A one-dimensional cluster A₃B with contact forces

The real line holds three bosons A of mass 5 and one particle B of mass 1. H = Σpᵢ²/2mᵢ + Σgᵢⱼδ(xᵢ − xⱼ) over six pairs (ħ = 1), where g(AA) = −1 and g(AB) = −1. Is A₃B stable, and where is the bottom E of its spectrum?

Decimal bounds, including those on the margin of stability, are rounded outwards (lower ones down, upper ones up). Percentages come from the printed bounds.

A pair of reduced mass μ has the cusp exp(−κ|x|), with κ = −μg: κ(AA) = 1 × 5/2 = 5/2 and κ(AB) = 1 × 5/6 = 5/6. So A₂ is bound at −½ × 5/2 × 1 = −5/4 and AB is bound at −½ × 5/6 × 1 = −5/12.

Hall–Post: the internal kinetic energy is the sum of the pairs' relative ones with weights (mᵢ + mⱼ)/16, and each weight divides that pair's energy. That gives E ≥ −3 × (5/4)/(5/8) − 3 × (5/12)/(3/8) = −28/3 ≥ −9.3334.

Barta: E is at least the least Hψ/ψ of any positive ψ. The product ψ of the six cusps cancels every δ, and decays in each gap at the rate a = Σκ of the pairs spanning it. With vᵢ = −∂ᵢ ln ψ/mᵢ, the two orderings up to reflection have
ordering | a | v | Hψ/ψ = −Σ½mv² | probability
AAAB | 35/6, 20/3, 5/2 | −7/6, −1/6, 5/6, 5/2 | −245/72 − 5/72 − 125/72 − 25/8 = −25/3 | 7/10
AABA | 35/6, 20/3, 35/6 | −7/6, −1/6, 5/6, 7/6 | −245/72 − 5/72 − 25/72 − 245/72 = −65/9 | 3/10
The least value, in AAAB, proves E ≥ −25/3 ≥ −8.3334. The probabilities go as 1/Πa, and averaging gives E ≤ −8.

The v need not be a gradient. Squaring ∂ᵢ + mᵢvᵢ proves E ≥ −max Σ½mv² whenever the separation speeds of two neighbours, before and after their exchange, add up to at least −2g: 2 for AA and 2 for AB. The optimum rounds to this, with v reversed and negated in mirror images.
ordering | v | Σ½mv²
AAAB | −1.16, −0.16, 0.84, 2.38 | 8.0242
AABA | −1.21, −0.21, 0.79, 1.25 | 7.9888
In AAAB, for instance, AA has 2 × 1 = 2 and AB has 1.54 + 0.46 = 2 with AABA. Hence E ≥ −8.0242.

For an upper bound, let the rate in a gap depend freely on the two groups that it separates: a = 5.9 for A–A₂B, 2.4 for B–A₃ and 6.7 for A₂–AB.
ordering | probability | v | Σ½mv² | contacts Σga
AAAB | 0.7108 | −1.18, −0.16, 0.86, 2.4 | 8.274 | −5.9 − 6.7 − 2.4 = −15
AABA | 0.2892 | −1.18, −0.16, 0.8, 1.18 | 7.346 | −5.9 − 6.7 − 5.9 = −18.5
The unrounded entries give E ≤ −8.0063, and sums of 3, 8 and 24 such functions, with identical particles told apart and then symmetrized, give −8.0073, −8.0082 and −8.0085 (0.52 s).

Against E ≤ −8.0085, relative gaps are 17% for Hall–Post, 4.1% for Barta and 0.075% for the unrounded v, whose bound is −8.0145 (6 ms). Uncertified, the optimum's multipliers (and the trial state) give probability 0.725 (0.715) to AAAB and 0.275 (0.285) to AABA, while ⟨δ⟩ is 3.55 (3.55) for AA and 1.80 (1.78) for AB.

The same bound on the fragments gives thresholds of −5 for B + A₃, at least −2.6724 for A + A₂B and −5/3 for A₂ + AB. So A₃B is stable, by at least 3.0085 and at most 3.0145, against B + A₃.